Quantum energy of a crystal with the rock-salt structure at T = 1/10

An infinite crystal has lattice vectors (0, 1, 1), (1, 0, 1) and (1, 1, 0), with A of mass 3 at (0, 0, 0) and B of mass 1 at (1, 0, 0). Each pair along a unit vector n has energy ½κ(n·(u − u′))² in its displacements, with κ = 4 at distance 1 and κ = 1 at distance √2. With ħ and Boltzmann's constant 1, bound W, the excess of the quantum over the classical mean energy per mode.

Bounds are rounded outwards (lower ones down, upper ones up), and the gaps between them come from the printed numbers.

W is the mean of g = T(y coth y − 1), y = 5√x, over the eigenvalues x = ω² of D, the matrix of force constants with each row divided by the mass of its site. As a sum of 2Tx/(x + ν²) over Matsubara frequencies ν, g(x) has derivatives of alternating sign. Since (a − b)² ≤ 2a² + 2b² for each spring, x is at most twice the highest ω² of one atom with the rest clamped, so x ≤ 24.

Site A has six springs of 4 to mass 1 and twelve springs of 1 to mass 3, so its own block of D has eigenvalues 4, 4, 4 and it adds to tr D² 3×4² + 6×16/3 + 12×1/9 = 244/3.
Site B has six springs of 4 to mass 3 and twelve springs of 1 to mass 1, so its own block of D has eigenvalues 12, 12, 12 and it adds to tr D² 3×12² + 6×16/3 + 12×1 = 476.

For k = 0, 1, …, the moments mₖ = ⟨xᵏ⟩ begin 1, 8, 836/9, 33148/27, 1379735/81, 58936274/243, 284999749/81. The means of (24 − x)xᵏ begin 16, 892/9, 27044/27, 1006921/81, 40404646/243, 62163481/27.

A Gauss, Radau or Lobatto rule replaces the spectrum by a few weighted nodes with the same moments up to order K, fixing none, one or both ends of x's range as nodes. The others are the roots of a polynomial that is orthogonal under the weight which vanishes at those ends. The rule integrates a Hermite interpolant of g, whose remainder has one sign, so rules with a node at 0 give lower bounds and the others upper bounds.
K = 1: Lobatto gives (2/3) g(0) + (1/3) g(24), so W ≥ 0.783.
   Gauss gives g(8), so W ≤ 1.315.
K = 2: Radau gives (65/209) g(0) + (144/209) g(209/18), so W ≥ 1.104.
   Radau gives (576/641) g(223/36) + (65/641) g(24) ≈ 1.0284 + 0.2382, so W ≤ 1.267.
K = 3: Lobatto gives 0.2580 g(0) + 0.7059 g(6761/669) + 0.03611 g(24) ≈ 0 + 1.051 + 0.085, so W ≥ 1.136.
   Gauss, from the roots of 585x² − 9813x + 24164, gives 0.5359 g(2.998) + 0.46408 g(13.776) ≈ 0.4104 + 0.8148, so W ≤ 1.226.
K = 4: Radau, from the roots of 72492x² − 1350478x + 4555713, gives 0.1066 g(0) + 0.4796 g(4.424) + 0.41380 g(14.205) ≈ 0 + 0.456 + 0.738, so W ≥ 1.194.
   Radau, from the roots of 376836x² − 6052240x + 13899633, gives 0.508666 g(2.7767) + 0.485668 g(13.284) + 0.00566594 g(24) ≈ 0.3729 + 0.8365 + 0.0133, so W ≤ 1.223.

Gaps are relative to the last row's midpoint, W ≈ 1.22, and some odd K are skipped.
K | W ≥ | W ≤ | gap/W
5 | 1.203 | 1.221 | 1.5%
6 | 1.2131 | 1.2198 | 0.55%
7 | 1.2139 | 1.2186 | 0.39%
8 | 1.2156 | 1.2184 | 0.23%
10 | 1.21706 | 1.21805 | 0.081%
12 | 1.21735 | 1.21788 | 0.043%
These rules and 12 exact moments took 0.5 s. The Wigner–Kirkwood series begins 20/3 − 10450/81 + 20717500/5103 − 615953125/4374 ≈ −136884, with growing terms. Over a range of T, K = 8 gives:
T | W ≥ | W ≤
2/5 | 0.934773 | 0.934807
1/5 | 1.11796 | 1.11890
1/10 | 1.2156 | 1.2184
1/20 | 1.2645 | 1.2684
1/40 | 1.2889 | 1.2934

Taking diagonal elements on B alone, with moments 1, 12, 476/3, 6518/3, 822053/27, 35231789/81, …, bounds its kinetic energy per coordinate: 0.84739 ≤ ⟨p²/2m⟩ ≤ 0.84750, where classically it is 1/20.